Slicing a valley into transverse oscillators

(a) A particle in two dimensions has H = −∇² + V with V = 4x⁴ − x²/2 + (4x² + 1)²y² (ħ²/2m = 1). E₀ is its lowest energy. Bound E₀ from below by solving for y at fixed x, and from above by a trial state.
(b) As in (a), with V = 4x⁴ − x² + (4x² + 1)²y².
(c) As in (a), with V = 4x⁴ − 4x² + (4x² + 1)²y².

Bounds are rounded outwards (lower ones down, upper ones up). Gaps and percentages come from the rounded numbers as printed.

(a) At fixed x the y oscillator has energy at least 4x² + 1. So E₀ is at least the lowest level of a particle on the line, for which now V = 4x⁴ + 7x²/2 + 1. Its ground state is even, so work on x > 0. For real W(x), integrating ‖ψ′ + Wψ‖² by parts gives H = A†A + U, with A = d/dx + W and U = V + W′ − W² (W(0) = 0 leaves no boundary term). As A†A ≥ 0, E₀ ≥ inf U, and a number lies under U if the difference can be written with no negative term.

With W = ax, U = 4x⁴ + (7/2 − a²)x² + a + 1, and inf U is largest near a = 2.29. For W = 7x/3,
  W′ = 7/3 and W² = 49x²/9
  U = 4x⁴ − 35x²/18 + 10/3
  U − 37/12 = 4x⁴ − 35x²/18 + 1/4 = 4(x² − 1/4)² + x²/18 ≥ 0
so E₀ ≥ 37/12 > 3.08.

With W = bx² + ax, U = (4 − b²)x⁴ − 2abx³ + (7/2 − a²)x² + 2bx + a + 1, and inf U is largest near a = 2.27 and b = 0.485. For W = x²/2 + 9x/4,
  W′ = x + 9/4 and W² = x⁴/4 + 9x³/4 + 81x²/16
  U = 15x⁴/4 − 9x³/4 − 25x²/16 + x + 13/4
  U − 13/4 = 15x⁴/4 − 9x³/4 − 25x²/16 + x = x(x − 2/3)²(15x/4 + 7/4) + x(x − 43/96)² + 199x/9216 ≥ 0
so E₀ ≥ 13/4 = 3.25.

Upper bound, in the plane. Under ψ², let x and y be independent Gaussians with variances α and β, and means 0. The Gaussian has ⟨H⟩ = 1/(4α) + 1/(4β) + 12α² − α/2 + β(48α² + 8α + 1), and α = 1/6 and β = 1/4 give E₀ ≤ 3/2 + 1 + 1/4 + 11/12 = 11/3 < 3.67.

So 3.25 ≤ E₀ ≤ 3.67, a gap of 12% of the zero-point energy (3.53). Numerically (uncertified) E₀ ≈ 3.514. On the same scale the lower bounds 3.08 and 3.25 miss it by 12% and 7.5%, and the upper by 4.4%. The problem on the line has its level near 3.394, so slicing causes 45% of the best lower bound's miss.

(b) At fixed x the y oscillator has energy at least 4x² + 1. So E₀ is at least the lowest level of a particle on the line, for which now V = 4x⁴ + 3x² + 1.

With W = ax, U = 4x⁴ + (3 − a²)x² + a + 1, and inf U is largest near a = 2.20. For W = 2x,
  W′ = 2 and W² = 4x²
  U = 4x⁴ − x² + 3
  U − 47/16 = 4x⁴ − x² + 1/16 = 4(x² − 1/8)² ≥ 0
so E₀ ≥ 47/16 > 2.93.

With W = bx² + ax, U = (4 − b²)x⁴ − 2abx³ + (3 − a²)x² + 2bx + a + 1, and inf U is largest near a = 2.17 and b = 0.509. For W = 2x²/5 + 11x/5,
  W′ = 4x/5 + 11/5 and W² = 4x⁴/25 + 44x³/25 + 121x²/25
  U = 96x⁴/25 − 44x³/25 − 46x²/25 + 4x/5 + 16/5
  U − 31/10 = (x − 5/8)²(96x²/25 + 76x/25 + 361/1600) + (15/64)(x − 9/40)² ≥ 0
so E₀ ≥ 31/10 = 3.1.

Upper bound, in the plane. The Gaussian has ⟨H⟩ = 1/(4α) + 1/(4β) + 12α² − α + β(48α² + 8α + 1), and α = 1/6 and β = 1/4 give E₀ ≤ 3/2 + 1 + 1/6 + 11/12 = 43/12 < 3.59.

So 3.10 ≤ E₀ ≤ 3.59, a gap of 14% of the zero-point energy (3.49). Numerically (uncertified) E₀ ≈ 3.424. On the same scale the lower bounds 2.93 and 3.10 miss it by 14% and 9.3%, and the upper by 4.8%. The problem on the line has its level near 3.301, so slicing causes 38% of the best lower bound's miss.

(c) At fixed x the y oscillator has energy at least 4x² + 1. So E₀ is at least the lowest level of a particle on the line, for which now V = 4x⁴ + 1.

With W = ax, U = 4x⁴ − a²x² + a + 1, and inf U is largest near a = 1.59. For W = 3x/2,
  W′ = 3/2 and W² = 9x²/4
  U = 4x⁴ − 9x²/4 + 5/2
  U − 13/6 = 4x⁴ − 9x²/4 + 1/3 = 4(x² − 9/32)² + 13/768 ≥ 0
so E₀ ≥ 13/6 > 2.16.

With W = bx² + ax, U = (4 − b²)x⁴ − 2abx³ − a²x² + 2bx + a + 1, and inf U is largest near a = 1.50 and b = 0.707. For W = 3x²/4 + 3x/2,
  W′ = 3x/2 + 3/2 and W² = 9x⁴/16 + 9x³/4 + 9x²/4
  U = 55x⁴/16 − 9x³/4 − 9x²/4 + 3x/2 + 5/2
  U − 49/20 = 55x⁴/16 − 9x³/4 − 9x²/4 + 3x/2 + 1/20 = x(x − 3/4)²(55x/16 + 93/32) + (45/256)(x − 23/60)² + 99/4096 ≥ 0
so E₀ ≥ 49/20 = 2.45.

Upper bound, in the plane. The Gaussian has ⟨H⟩ = 1/(4α) + 1/(4β) + 12α² − 4α + β(48α² + 8α + 1), and α = 1/5 and β = 1/5 give E₀ ≤ 5/4 + 5/4 − 8/25 + 113/125 = 771/250 < 3.09.

So 2.45 ≤ E₀ ≤ 3.09, a gap of 17% of the zero-point energy (3.82). Numerically (uncertified) E₀ ≈ 2.823. On the same scale the lower bounds 2.16 and 2.45 miss it by 17% and 9.8%, and the upper by 7.0%. The problem on the line has its level near 2.683, so slicing causes 38% of the best lower bound's miss.